Sharing out the kinetic energy in H₁₁¹⁰⁺ as a centred pentagonal antiprism

Nucleus 1 (charge 1) is at (0,0,0); nuclei 2–6 (charge 1) are at height z = 2, 1.7 from the z axis, at azimuths 0°, 72°, …, 288°; nuclei 7–11 (charge 1) are at height z = −2, 1.7 from the z axis, at azimuths 36°, 108°, …, 324°. They are held fixed. An electron in ℝ³, at distances r₁, …, r₁₁ from them, has H = −½Δ − 1/r₁ − … − 1/r₁₁ in atomic units. How well do fragments of fewer than 11 nuclei bound its ground energy E from below?

Bounds are rounded outwards (lower ones down, upper ones up). Gaps, and the percentages of them closed, come from the printed bounds.

The point group D₅d makes the sites within {2–11} equivalent. The distances are
site | to 1 | to 2–11
1 | – | 2.62 (×10)
2 | 2.62 | 1.998 (×2), 3.23 (×2), 4.14 (×2), 4.85 (×2), 5.25

If H is an average of Hamiltonians with charges on fewer sites, E is at least the average of their ground energies, since H's ground state is a trial state for each of these fragments. If each fragment's weight is shared among its images under D₅d, it's enough to match the total charges 1 on {1} and 10 on {2–11}. Single atoms do best with charge 11 each and the weights 1/11 and 10/11, which gives E ≥ −60.5. For more sites, a search with linear programs picks weights, and charges in steps of 0.5. Beyond pairs it skips some sets of sites, favouring the most spread out. Pairs are certified in spheroidal coordinates, larger fragments by Birman–Schwinger.

With nearest-neighbour pairs:
−½Δ − 5.5/r₁ − 5.5/r₂ (sites 2.62 apart) ≥ −17.23, weight 2/11
−½Δ − 5.5/r₂ − 5.5/r₃ (sites 1.998 apart) ≥ −17.89, weight 9/11
The charges add up: (2/11)(5.5) = 1 on {1}; (2/11)(5.5) + (9/11)(11) = 10 on {2–11}. So E ≥ −(2/11)(17.23) − (9/11)(17.89) ≥ −17.77.

With all pairs:
−½Δ − 5.5/r₁ − 5.5/r₂ (sites 2.62 apart) ≥ −17.23, weight 2/11
−½Δ − 5.5/r₂ − 5.5/r₉ (sites 5.25 apart) ≥ −16.18, weight 9/11
The charges add up: (2/11)(5.5) = 1 on {1}; (2/11)(5.5) + (9/11)(11) = 10 on {2–11}. So E ≥ −(2/11)(17.23) − (9/11)(16.18) ≥ −16.38.

With triples:
−½Δ − 4/r₁ − 4/r₂ − 4/r₉ (sites 2.62, 2.62, 5.25 apart) ≥ −11.19, weight 1/4
−½Δ − 3.5/r₂ − 3.5/r₄ − 3.5/r₁₀ (sites 3.23, 4.85, 4.85 apart) ≥ −8.14, weight 2/3
−½Δ − 4/r₂ − 4/r₄ − 4/r₁₀ ≥ −10.40, weight 1/12
The charges add up: (1/4)(4) = 1 on {1}; (1/4)(8) + (2/3)(10.5) + (1/12)(12) = 10 on {2–11}. So E ≥ −(1/4)(11.19) − (2/3)(8.14) − (1/12)(10.40) ≥ −9.10.

With quadruples:
−½Δ − 3/r₁ − 3/r₂ − 3/r₄ − 3/r₁₀ (sites 2.62, 2.62, 2.62, 3.23, 4.85, 4.85 apart) ≥ −8.12, weight 1/3
−½Δ − 2.5/r₂ − 2.5/r₄ − 2.5/r₇ − 2.5/r₁₀ (sites 3.23, 4.14, 4.85, 4.85, 4.85, 3.23 apart) ≥ −5.24, weight 1/2
−½Δ − 3/r₂ − 3/r₄ − 3/r₇ − 3/r₁₀ ≥ −7.21, weight 1/6
The charges add up: (1/3)(3) = 1 on {1}; (1/3)(9) + (1/2)(10) + (1/6)(12) = 10 on {2–11}. So E ≥ −(1/3)(8.12) − (1/2)(5.24) − (1/6)(7.21) ≥ −6.53.

All 11 nuclei together, with 18 Sturmian shells each, give −4.3474 ≤ E ≤ −4.3445 in 3.6 s. Gaps are measured from −4.3445.
fragments | site sets tried | lower | gap/(−E) | previous gap closed | added time
atoms | 2 | −60.5 | 1293% | – | –
nearest-neighbour pairs | 2 | −17.77 | 309% | 76% | 0.1 s
all pairs | 6 | −16.38 | 277% | 10% | 0.2 s
triples | 7 | −9.10 | 109% | 60% | 14 s
quadruples | 7 | −6.53 | 50% | 54% | 21 s
About 11% of the last gap is slack in the fragments' own floors, judging by uncertified energies.

By weight, the chosen pairs are 4.77 apart, against 3.54 over all 55 pairs. Searching again without one pair and its equivalents takes −16.38 to −18.96 for {1,2} and −16.44 for {2,9}. The pair bound lets each fragment choose its own state, with these uncertified moments:
state | ⟨−½Δ⟩ | ⟨1/r⟩ at 1 | ⟨1/r⟩ at 2–11
{1,2}, charges 5.5, 5.5 | 15.1 | 2.94 | 2.94
{2,9}, charges 5.5, 5.5 | 15.1 | – | 2.85
all 11 | 0.56 | 0.972 | 0.394
On average they pay 15.1 of kinetic energy for 31.5 of attraction, where the real state pays 0.56 for 4.9.

The nuclei repel by at least 17.33, so the −17.77 from nearest-neighbour pairs, unlike the atoms' bound, puts this geometry above −0.5, the energy of hydrogen and 10 distant bare nuclei.